Is there a gap in a dipole-conserving chain of thin-torus type?

Each site of an infinite chain has the states |0⟩, |1⟩, and H = Σhᵢ, where hᵢ acts on 4 consecutive sites as P₁ + (1/4)P₂, with orthogonal projectors on
P₁: 2|0110⟩ − |1001⟩
P₂: the span of |0111⟩, |1110⟩, |1111⟩
Bound Δ, the infimum of the positive spectrum over all finite defects and domain walls between zero-energy states.

All bounds are rounded outwards (lower ones down, upper ones up). The percentage after “at least” comes from the printed bounds, and is rounded down.

The moves conserve the count N(1). Up to period 3, the repeating patterns on which no term acts are 0 and 01.

Upper bounds. H maps a finite defect in such patterns only to other shapes and positions of it, and any positive level among these is at least Δ (z is the Bloch phase per step, tried at ±1). A search of hundreds of defects for low levels gave these examples:
- …000 11 000… and …000 1001 000… form a closed class, which stays in place. On it 5H = [[4,−2], [−2,1]]. Here there is 1 zero mode, and the next level is 1.
- …000 111 000… cannot move. On it H = 1/2.
- …0101 10 0101… only hops, in steps of 2. On it 5H = 5 − 2z − 2z⁻¹. At z = 1 this is 1/5.

On 5 sites, h₁+h₂ splits the strings on which it acts into connected classes:
00110 01001 (and 3 more with this spectrum): [[4,−2], [−2,1]]/5, eigenvalues 0, 1
00111 (and 3 more with this spectrum): 1/4
01110 (and 3 more with this spectrum): 1/2

On 7 sites, h₁+h₂+h₃+h₄ has these classes:
0000110 0001001 (and 5 more with this spectrum): [[4,−2], [−2,1]]/5, eigenvalues 0, 1
0000111 (and 7 more with this spectrum): 1/4
0001110 (and 16 more with this spectrum): 1/2
0010110 0011001 0100101 (and 7 more with this spectrum): [[4,−2,0], [−2,5,−2], [0,−2,1]]/5, eigenvalues 0, 3/5, 7/5
0011011 0100111 (and 3 more with this spectrum): [[16,−8], [−8,9]]/20, characteristic polynomial 20x² − 25x + 4, eigenvalues (25 − √305)/40, (25 + √305)/40
0011110 (and 7 more with this spectrum): 3/4
0110001 1000110 1001001: [[4,0,−2], [0,4,−2], [−2,−2,2]]/5, eigenvalues 0, 4/5, 6/5
0110110 0111001 1001110: [[16,−4,−4], [−4,7,0], [−4,0,7]]/10, characteristic polynomial (10x − 7)(10x² − 23x + 8), eigenvalues (23 − √209)/20, 7/10, (23 + √209)/20
0110111 1001111 (and 1 more with this spectrum): [[21,−8], [−8,14]]/20, characteristic polynomial 40x² − 70x + 23, eigenvalues (35 − √305)/40, (35 + √305)/40
0111110 (and 3 more with this spectrum): 1

Lower bounds. Let εₘ be the least nonzero level of m consecutive terms with open ends. Terms more than 3 apart commute, so their products are ≥ 0, and ‖h‖ ≤ 1. Squaring the block and adding its translates, as Knabe did, then gives Δ ≥ (mεₘ − 3²)/(m − 3), which no length below makes positive. A semidefinite program also finds a γ for which H² − γH splits into positive m-term pieces and positive distant products, so Δ ≥ γ.
m | largest matrix | εₘ ≥ | in the class of | unknowns in the program | γ | seconds
4 | 3 | 0.1883 | 0011011 | 36 | 0.199999 | 0.2
5 | 6 | 0.1713 | 01101011 | – | not run | 0.04
6 | 6 | 0.1713 | 001101011 | – | not run | 0.07
7 | 10 | 0.1647 | 0110101011 | – | not run | 0.1
8 | 10 | 0.1647 | 00110101011 | – | not run | 0.3
9 | 20 | 0.1618 | 011010101011 | – | not run | 0.5

A short certificate, checked exactly, is M = (1/4){h₁,h₂} + (3/5){h₂,h₃} + (3/20){h₃,h₄} + (1/2){h₁,h₃} + (1/2){h₂,h₄} + {h₁,h₄} + ΣᵢΣ_P aᵢ(P) g(P) Pᵢ ≥ 0, where h = Σg(P) P:
projector | g | a₁, a₂, a₃, a₄ | g − Σa
P₁ | 1 | 1/5, 1/5, 1/5, 1/5 | 1/5
P₂ | 1/4 | 1/6, −1/7, −1/7, 71/420 | 1/5
The anticommutators have total weight 1 at each distance up to 3, as in H², and farther terms commute and have products ≥ 0. So the translates of M add up to at most H² − (1/5)H, and Δ ≥ 1/5. On the tightest classes of connected states on which a term acts, M is
0000111 (and 3 more with this spectrum): 71/1680
0001110 (and 5 more with this spectrum): 17/672
0010110 0011001 0100101 (and 7 more with this spectrum): [[4,−6,2], [−6,9,−3], [2,−3,1]]/25, eigenvalues 0 (×2), 14/25
0011011 0100111 (and 1 more with this spectrum): [[1344,−1092], [−1092,1111]]/8400, characteristic polynomial 42000x² − 12275x + 179, eigenvalues 0.0154, 0.277
0011100 (and 3 more with this spectrum): 1/280
0011110 (and 3 more with this spectrum): 61/480
0110001 1000110 1001001: [[4,4,−4], [4,4,−4], [−4,−4,4]]/25, eigenvalues 0 (×2), 12/25
0110110 0111001 1001110: eigenvalues 0.00204, 0.0617, 1.98
0110111 1001111: eigenvalues 0.0262, 0.791
0111000 (and 5 more with this spectrum): 25/672
0111100 (and 3 more with this spectrum): 467/3360
1101100 1110010 (and 1 more with this spectrum): [[96,−78], [−78,79]]/600, characteristic polynomial 240x² − 70x + 1, eigenvalues (35 − √985)/240, (35 + √985)/240
1110000 (and 3 more with this spectrum): 1/24
1110110 1111001: eigenvalues 0.0350, 0.794

The certificate meets the last defect's level, so Δ = 1/5 exactly. The level ε₉ ≤ 0.1619, with 40, ≈0, 7, ≈0, 6, ≈0, 7, ≈0, 40% of its energy on successive terms (averaged over its degenerate states), lies at least 19% below Δ: the ends put it inside the bulk gap.